The terms of spin 3/2 of g¹³ with Coulomb repulsion on a sphere: a test of Hund's first rule by pair counting

13 electrons occupy the 18 states of one l = 4 shell, without spin–orbit coupling. With n_λ the number of pairs of orbital angular momentum λ,
H = 100 n₀ + 17 n₁ + 20 n₂ − 7 n₃ − n₄ − 17 n₅ − 6 n₆ − 18 n₇ + 20 n₈,
scaled and rounded from Coulomb repulsion on a sphere's surface, less its monopole part. Bound E, the lowest of the 78 terms of spin 3/2, and compare it with the term that Hund's rules pick.

Bounds are rounded outwards (lower ones down, upper ones up), the certificate's collected terms down, and the distance to Hund's term up. Gaps and percentages come from the printed numbers.

Hund's term ⁶N occurs once and contains the determinant with m = 4, …, −4 up and m = 4, 3, 2, 1 down. That has n₀ = 4/9, n₁ = 13/3, n₂ = 20/9, n₃ ≈ 10.62, n₄ = 4, n₅ ≈ 17.57, n₆ = 52/9, n₇ ≈ 25.48 and n₈ = 68/9, so, from the unrounded numbers, E(⁶N) ≈ −556.65. Likewise m = 4, 3, 2, 1, 0, −1, −2, −3 up and m = 4, 3, 2, 1, 0 down is a ⁴T state with n₀ = 4/9, n₁ = 4, n₂ = 20/9, n₃ = 974/99, n₄ = 4, n₅ ≈ 16.50, n₆ = 58/9, n₇ ≈ 25.16 and n₈ = 169/18, so, from the unrounded numbers, E ≤ −500.2.

Minimizing ⟨H⟩ over mean n_λ ≥ 0, under conditions that every state obeys, bounds E from below. Of the 78 pairs, spin 3/2 makes Y = n₁ + n₃ + n₅ + n₇ = S(S + 1)/2 + 3·13·11/8 = 111/2 triplets. So E ≥ −1134.0, at n₆ = 45/2 and n₇ = 111/2. The squares of the charge and spin multipoles of rank k ≤ 8 can't be negative: G_k = 13 + 2 Σ R_k n_λ ≥ 0 and G′_k = 39 + 2 (Σ_(λ odd) − 3 Σ_(λ even)) R_k n_λ ≥ 0, with the 6j symbol R_k = 9(−1)^λ{4 4 λ; 4 4 k}. The five holes form pairs too. In a channel of w = 2λ + 1 (singlet) or 3(2λ + 1) (triplet) states, reordering the operators counts h_λ = n_λ + w(1 − 2·13/18) ≥ 0 of them, so n₀ ≥ 4/9, n₁ ≥ 4, n₂ ≥ 20/9, n₃ ≥ 28/3, n₄ ≥ 4, n₅ ≥ 44/3, n₆ ≥ 52/9, n₇ ≥ 20 and n₈ ≥ 68/9. With v particles unpaired (the seniority), the quasi-spin Casimir gives n₀ = (13 − v)(7 − v)/36. The levels divide into 8 with v = 3 and 70 with v = 5, so n₀ ≤ 10/9.

Each step imposes the violated condition that raises the bound most. Only the closest runners-up are named, and bounds come from the unrounded minima.
1. G₂ = 13 + (1540 n₀ + 1309 n₁ + 883 n₂ + 334 n₃ − 230 n₄ − 665 n₅ − 791 n₆ − 392 n₇ + 784 n₈)/770 is −38.4 there. Imposing G₂ ≥ 0 gives E ≥ −765.2, at n₃ ≈ 23.31, n₄ = 45/2 and n₇ ≈ 32.19. In its place, n₈ ≥ 68/9 would give −937.6, n₁ ≥ 4 would give −994.0 and n₃ ≥ 28/3 would give −1031.4.
2. G₄ = 13 + (2002 n₀ + 1001 n₁ − 299 n₂ − 949 n₃ − 467 n₄ + 581 n₅ + 721 n₆ − 784 n₇ + 196 n₈)/1001 is −44.8 there. Imposing G₄ ≥ 0 gives E ≥ −602.3, at n₁ ≈ 2.02, n₃ ≈ 40.74, n₅ = 917/72 and n₆ = 45/2. In its place, n₅ ≥ 44/3 would give −689.8, G′₇ (which was −38) would give −707.7 and n₈ ≥ 68/9 would give −722.6.
3. Imposing n₀ ≥ 4/9 gives E ≥ −574.5, at n₀ = 4/9, n₁ ≈ 1.40, n₃ ≈ 40.94, n₅ ≈ 13.16 and n₆ = 397/18. In its place, n₈ ≥ 68/9 would give −582.6.
4. Imposing n₈ ≥ 68/9 gives E ≥ −554.3, at n₀ = 4/9, n₃ ≈ 29.07, n₅ ≈ 16.46, n₆ = 29/2, n₇ ≈ 9.97 and n₈ = 68/9. In its place, G₈ (which was −9.7) would give −560.6.
5. Imposing n₂ ≥ 20/9 gives E ≥ −547.3, at n₀ = 4/9, n₂ = 20/9, n₃ ≈ 24.35, n₅ ≈ 17.55, n₆ = 221/18, n₇ ≈ 13.60 and n₈ = 68/9. In its place, G′₁ (which was −40) would give −549.9.
6. Imposing n₄ ≥ 4 gives E ≥ −544.6, at n₀ = 4/9, n₂ = 20/9, n₃ = 742/33, n₄ = 4, n₅ = 541/26, n₆ = 149/18, n₇ ≈ 12.21 and n₈ = 68/9. In its place, n₁ ≥ 4 would give −544.6.
7. Imposing n₁ ≥ 4 gives E ≥ −541.9, at n₀ = 4/9, n₁ = 4, n₂ = 20/9, n₃ = 350/33, n₄ = 4, n₅ ≈ 14.141, n₆ = 149/18, n₇ ≈ 26.753 and n₈ = 68/9. In its place, G₇ (which was −13) would give −542.5.
8. G₃ = 13 − (770 n₀ + 539 n₁ + 167 n₂ − 191 n₃ − 365 n₄ − 245 n₅ + 119 n₆ + 392 n₇ − 196 n₈)/385 is −2.35 there. Imposing G₃ ≥ 0 gives E ≥ −541.1, at n₀ = 4/9, n₁ = 4, n₂ = 20/9, n₃ ≈ 10.03, n₄ ≈ 5.24, n₅ ≈ 15.15, n₆ ≈ 7.04, n₇ ≈ 26.32 and n₈ = 68/9. In its place, n₅ ≥ 44/3 would give −541.5.
Now all 26 hold. For a certificate, subtract the conditions with rounded multipliers, collect terms, and give all 78 pairs the lowest coefficient:
H ≥ H − 11.673 G₂ − 3.3331 G₄ − 67.003 h₀ − 3.5776 h₈ − 4.0632 h₂ − 3.4062 h₁ − 0.35874 G₃ + 12.783 (Y − 111/2)
≥ −829.736 + 3.702 n₀ + 3.701 n₁ + 3.701 n₂ + 3.701 n₃ + 3.701 n₄ + 3.701 n₅ + 3.701 n₆ + 3.701 n₇ + 3.701 n₈
≥ −829.736 + 78·3.701 ≥ −541.1.

The best S = 3/2 vector in 90 determinants, with n_λ ≈ 0.44, 4.12, 2.48, 9.96, 4.71, 16.59, 6.77, 24.83, 8.09, gives E ≤ −518.0. Its excess of 23.1 over −541.1 comes from the certificate's terms (multiplier times value in the unrounded state), led by 11.673·0.968 for G₂ (49%), 3.3331·2.28 for G₄ (33%), 3.5776·0.536 for h₈ (8%), 4.0632·0.259 for h₂ (5%) and 0.35874·1.97 for G₃ (3%). The linear program (4 ms) leaves a gap of 60% of 38.7, that vector's distance to ⁶N. For O cubic in the fermion operators, O†O + OO† ≥ 0 has no three-body part. These T1 and T2 conditions (0.1 s) raise the bound to −527.5 (gap 25%).
So 29.1 ≤ E − E(⁶N) ≤ 38.7, with the lower bound from the run with T1 and T2, whose own certificate isn't printed. The terms of spin 3/2 obey Hund's first rule, as is proved from step 4 on.

Lower and upper bounds on the lowest term of each spin, measured from ⁶N:
S | how many | linear program | + T1, T2 | at most
5/2 | 12 | −16.0 | −5.7 | 0.0
3/2 | 78 | 15.5 | 29.1 | 38.7
1/2 | 136 | 35.2 | 50.5 | 63.2
The ground state has S = 5/2, and a change of spin costs at least 29.1.